Stability against breakup of p p p̄ K⁻

Four point charges move in continuous three-dimensional space, with H = Σ pᵢ²/2mᵢ + Σᵢ<ⱼ qᵢqⱼ/rᵢⱼ and ħ = 1. Particles 1 to 4 are p, p, p̄, K⁻, with charges +1, +1, −1, −1 and masses 8.88, 8.88, 8.88, 4.672 in muon masses, so that energies are in muonic hartree. Only Coulomb forces act, and nothing decays. E is the bottom of the spectrum, at zero total momentum, with identical particles symmetric in space. Labels such as 13 name groups of particles. Is there a bound state, and by how much?

All bounds are rounded outwards (lower ones down, upper ones up), with T and the required −V rounded up. Percentages come from the printed numbers and, except the first trial function's, are rounded down.

By the HVZ theorem the continuum starts at the lowest breakup into two fragments. A trial energy proves binding only against lower bounds on those. A fragment with no attraction counts as 0, and a pair with attraction −g/r and ν = 1/mᵢ + 1/mⱼ has −g²/(2ν). Triples are bounded below by a verified local energy (Barta) or by their pairs. Upper bounds come from Gaussians or from their own breakups. Rounded outwards:
13 (p p̄), 23: g = 1, ν = 1/8.88 + 1/8.88, energy −2.22
14 (p K⁻), 24: g = 1, ν = 1/8.88 + 1/4.672, energy [−1.5307, −1.5306]
123 (p p p̄): [−2.3391, −2.3265], at least 4.7% below its pair 13
124 (p p K⁻): [−1.6297, −1.6180], at least 5.7% below its pair 14
134 (p p̄ K⁻), 234: [−2.2237, −2.2200], not shown to be below its pair 13

The breakups, up to symmetry, are:
fragments | their charges | energy
13 + 24 | 0, 0 | [−3.7507, −3.7506]
123 + 4 | +1, −1 | [−2.3391, −2.3265]
134 + 2 | −1, +1 | [−2.2237, −2.2200]
124 + 3 | +1, −1 | [−1.6297, −1.6180]
12 + 34 | +2, −2 | 0
The lowest is 13 + 24.

A first trial function is exp(−Σ aᵢⱼrᵢⱼ²), with a₁₃ = a₂₃ = 2.5, a₁₄ = a₂₄ = 1.1 and the rest zero. Its kinetic energy is (3/2)Σaν ≈ (3/2)(2 × 2.5 × 0.2252 + 2 × 1.1 × 0.3267) ≈ 2.77. Each ⟨1/r⟩ is √(8/(πΩ)), where Ω is the pair's resistance in a network of conductances aᵢⱼ: Ω₁₂ = 0.5556, Ω₁₃ = Ω₂₃ = 0.3389, Ω₁₄ = Ω₂₄ = 0.5934, Ω₃₄ = 0.6545. The potential energy is 2.141 − 2 × 2.741 − 2 × 2.072 + 1.972 ≈ −5.51. The total, about −2.74, is 27% short of −3.7507.

Sums of such Gaussians, symmetrized and with every aᵢⱼ locally optimized as a random search adds terms, under a growing cap on their widths, give in ball arithmetic the upper bounds U. Margins are relative, and rounded down.
Gaussians | U | margin below −3.7507 | seconds
1 | −3.18 | −15.3% | 0.03
3 | −3.64 | −2.96% | 0.1
8 | −3.80 | 1.31% | 0.3
20 | −3.8628 | 2.98% | 1.0
60 | −3.8753 | 3.32% | 2.8
200 | −3.8763 | 3.34% | 14

U first passes −3.7507 with eight Gaussians. The system is bound, by at least 0.125. A separate splitting of H into triples gives E ≥ −4.351, so the binding energy is at most 0.601.

In the last trial state (⟨1/r⟩ is rounded so as to raise the energy, and ⟨r⟩ is uncertified):
pairs | qᵢqⱼ | ⟨1/r⟩ | ⟨r⟩ | ⟨r⟩ of the pair alone
12 | +1 | 1.7019 | 0.778 | –
13, 23 | −1 | 3.1692 | 0.545 | 0.338
14, 24 | −1 | 2.3682 | 0.660 | 0.490
34 | +1 | 1.6205 | 0.822 | –
Its potential energy is thus V ≤ −7.7524, and its kinetic energy is found to be T ≤ 7.6191/m₁ + 7.6191/m₂ + 10.125/m₃ + 4.7665/m₄. For other masses the same state, best dilated, gives E ≤ −V²/(4T). That proves binding if it's below each breakup whose fragments don't have opposite charges, since a 1/r tail binds any that do. For example:
change | T | E ≤ | those breakups ≥ | verdict
m₁ × 0.8 | 4.0910 | −3.672 | −3.630 (14 + 23) | bound
m₁ × 1.25 | 3.7049 | −4.055 | −3.998 (13 + 24) | bound
m₃ × 0.8 | 4.1615 | −3.610 | −3.505 (13 + 24) | bound
m₃ × 1.25 | 3.6485 | −4.118 | −3.998 (13 + 24) | bound
m₄ × 0.8 | 4.1315 | −3.636 | −3.536 (13 + 24) | bound
m₄ × 1.25 | 3.6724 | −4.091 | −3.982 (13 + 24) | bound
m₁ and m₂ × 0.8 | 4.3055 | −3.489 | −3.383 (13 + 24) | bound
m₁ and m₂ × 1.25 | 3.5333 | −4.252 | −4.111 (13 + 24) | bound
At the original masses it's enough that −V ≥ 7.6262 > √(4 × 3.8765 × 3.7507). The repulsions add up to at most 3.323 and can only raise thresholds, so they could all be 3.7% stronger.

Suppose that only one level of the trial state's symmetry lay below ρ = −3.7507, which isn't proved. With the state's variance of 0.327 and ρ − U ≥ 0.125, Temple's inequality would give E ≥ −3.876359 − 0.327/0.125 ≥ −6.50, no better than −4.351. A further calculation, which weights the residual by the inverse kinetic energy (Lehmann and Goerisch), would give −3.87894. Without the hypothesis, this shows only that some level lies between that value and ρ.